Free fermions in disguise: an open chain of seven spins with multi-spin terms

Each site has a spin ½ with Pauli matrices X, Y, Z, and a string is a product of these. Enclose the lowest eigenvalue E₀ of
  (a) H = −2X₁ − Z₁X₂ − Z₂X₃ − 2Z₂Z₃X₄ − Z₃Z₄X₅ − Z₄Z₅X₆ − Z₅Z₆X₇
  (b) H = −2X₁ − Z₁X₂ − Z₂X₃ − 2Z₂Z₃X₄ − 2Z₃Z₄X₅ − Z₄Z₅X₆ − Z₅Z₆X₇
  (c) H = −X₁ − Z₁X₂ − Z₂X₃ − Z₂Z₃X₄ − Z₃Z₄X₅ − Z₄Z₅X₆ − Z₅Z₆X₇
  (d) H = −X₁ − 2Z₁X₂ − Z₂X₃ − Z₂Z₃X₄ − 2Z₃Z₄X₅ − Z₄Z₅X₆ − 2Z₅Z₆X₇

Bounds, including intermediate ones, are rounded outwards (lower ones down, upper ones up). Percentages come from the rounded numbers as printed.

(a) A sum Σ aP of mutually anticommuting strings squares to Σ a², so it is at least −√(Σ a²). Splitting the terms into such groups,
  −2X₁ − Z₁X₂ ≥ −√(4 + 1) = −√5
  −Z₂X₃ − 2Z₂Z₃X₄ − Z₃Z₄X₅ ≥ −√(1 + 4 + 1) = −√6
  −Z₄Z₅X₆ − Z₅Z₆X₇ ≥ −√(1 + 1) = −√2
and E₀ ≥ −√2 − √5 − √6 ≥ −6.0998.

Among earlier terms, the j-th anticommutes with just those from number k on, where k = 1, 2, 2, 3, 4, 5 for j = 2 to 7. As k never falls, the anticommutation graph is a unit interval graph, with no claw and no chordless cycle beyond triangles. By the theorem of Fendley and of Elman, Chapman and Flammia, the levels are then all the sums Σ ±ε, where the 1/ε² are the roots of Q(u), the sum over commuting subsets of terms of Π(−u·coefficient²). Let Qⱼ be Q for the first j terms. A subset either omits the j-th term or omits its neighbours. From Q₀ = 1,
  Q₁ = Q₀ − 4uQ₀ = 1 − 4u
  Q₂ = Q₁ − uQ₀ = 1 − 5u
  Q₃ = Q₂ − uQ₁ = 1 − 6u + 4u²
  Q₄ = Q₃ − 4uQ₁ = 1 − 10u + 20u²
  Q₅ = Q₄ − uQ₂ = 1 − 11u + 25u²
  Q₆ = Q₅ − uQ₃ = 1 − 12u + 31u² − 4u³
  Q₇ = Q₆ − uQ₄ = 1 − 13u + 41u² − 24u³
So x = ε² is a root of x³ − 13x² + 41x − 24:
  0.86 < ε < 0.87, where it goes from about −0.38 to 0.019
  1.93 < ε < 1.94, where it goes from about 0.030 to −0.52
  2.91 < ε < 2.92, where it goes from about −1.8 to 0.35

Hence E₀ ≥ −0.87 − 1.94 − 2.92 = −5.73 and E₀ ≤ −5.700, with a gap of at least 1.72 to the next distinct level. Numerically (uncertified) E₀ ≈ −5.7185, so the first bound was 6.7% too low.

(b) Grouping the terms,
  −2X₁ − Z₁X₂ ≥ −√(4 + 1) = −√5
  −Z₂X₃ − 2Z₂Z₃X₄ − 2Z₃Z₄X₅ ≥ −√(1 + 4 + 4) = −3
  −Z₄Z₅X₆ − Z₅Z₆X₇ ≥ −√(1 + 1) = −√2
and E₀ ≥ −3 − √2 − √5 ≥ −6.6503.

From Q₀ = 1,
  Q₁ = Q₀ − 4uQ₀ = 1 − 4u
  Q₂ = Q₁ − uQ₀ = 1 − 5u
  Q₃ = Q₂ − uQ₁ = 1 − 6u + 4u²
  Q₄ = Q₃ − 4uQ₁ = 1 − 10u + 20u²
  Q₅ = Q₄ − 4uQ₂ = 1 − 14u + 40u²
  Q₆ = Q₅ − uQ₃ = 1 − 15u + 46u² − 4u³
  Q₇ = Q₆ − uQ₄ = 1 − 16u + 56u² − 24u³
So x = ε² is a root of x³ − 16x² + 56x − 24:
  0.7 < ε < 0.71, where it goes from about −0.28 to 0.29
  2.07 < ε < 2.08, where it goes from about 0.86 to −0.22
  3.34 < ε < 3.35, where it goes from about −2.2 to 2.8

Hence E₀ ≥ −0.71 − 2.08 − 3.35 = −6.14 and E₀ ≤ −6.110, with a gap of at least 1.4 to the next distinct level. Numerically E₀ ≈ −6.1273, so the first bound was 8.5% too low.

(c) Grouping the terms,
  −Z₁X₂ − Z₂X₃ − Z₂Z₃X₄ ≥ −√(1 + 1 + 1) = −√3
  −Z₃Z₄X₅ − Z₄Z₅X₆ − Z₅Z₆X₇ ≥ −√(1 + 1 + 1) = −√3
  −X₁ ≥ −1
and E₀ ≥ −1 − 2√3 ≥ −4.4642.

From Q₀ = 1,
  Q₁ = Q₀ − uQ₀ = 1 − u
  Q₂ = Q₁ − uQ₀ = 1 − 2u
  Q₃ = Q₂ − uQ₁ = 1 − 3u + u²
  Q₄ = Q₃ − uQ₁ = 1 − 4u + 2u²
  Q₅ = Q₄ − uQ₂ = 1 − 5u + 4u²
  Q₆ = Q₅ − uQ₃ = 1 − 6u + 7u² − u³
  Q₇ = Q₆ − uQ₄ = 1 − 7u + 11u² − 3u³
So x = ε² is a root of x³ − 7x² + 11x − 3:
  0.58 < ε < 0.59, where it goes from about −0.054 to 0.023
  1.33 < ε < 1.34, where it goes from about 0.090 to −0.028
  2.2 < ε < 2.21, where it goes from about −0.36 to 0.25

Hence E₀ ≥ −0.59 − 1.34 − 2.21 = −4.14 and E₀ ≤ −4.110, with a gap of at least 1.16 to the next distinct level. Numerically E₀ ≈ −4.1306, so the first bound was 8.1% too low.

(d) Grouping the terms,
  −2Z₁X₂ − Z₂X₃ − Z₂Z₃X₄ ≥ −√(4 + 1 + 1) = −√6
  −2Z₃Z₄X₅ − Z₄Z₅X₆ − 2Z₅Z₆X₇ ≥ −√(4 + 1 + 4) = −3
  −X₁ ≥ −1
and E₀ ≥ −4 − √6 ≥ −6.4495.

From Q₀ = 1,
  Q₁ = Q₀ − uQ₀ = 1 − u
  Q₂ = Q₁ − 4uQ₀ = 1 − 5u
  Q₃ = Q₂ − uQ₁ = 1 − 6u + u²
  Q₄ = Q₃ − uQ₁ = 1 − 7u + 2u²
  Q₅ = Q₄ − 4uQ₂ = 1 − 11u + 22u²
  Q₆ = Q₅ − uQ₃ = 1 − 12u + 28u² − u³
  Q₇ = Q₆ − 4uQ₄ = 1 − 16u + 56u² − 9u³
So x = ε² is a root of x³ − 16x² + 56x − 9:
  0.41 < ε < 0.42, where it goes from about −0.034 to 0.39
  2.2 < ε < 2.21, where it goes from about 0.61 to −0.65
  3.31 < ε < 3.32, where it goes from about −0.91 to 3.5

Hence E₀ ≥ −0.42 − 2.21 − 3.32 = −5.95 and E₀ ≤ −5.920, with a gap of at least 0.82 to the next distinct level. Numerically E₀ ≈ −5.9277, so the first bound was 8.8% too low.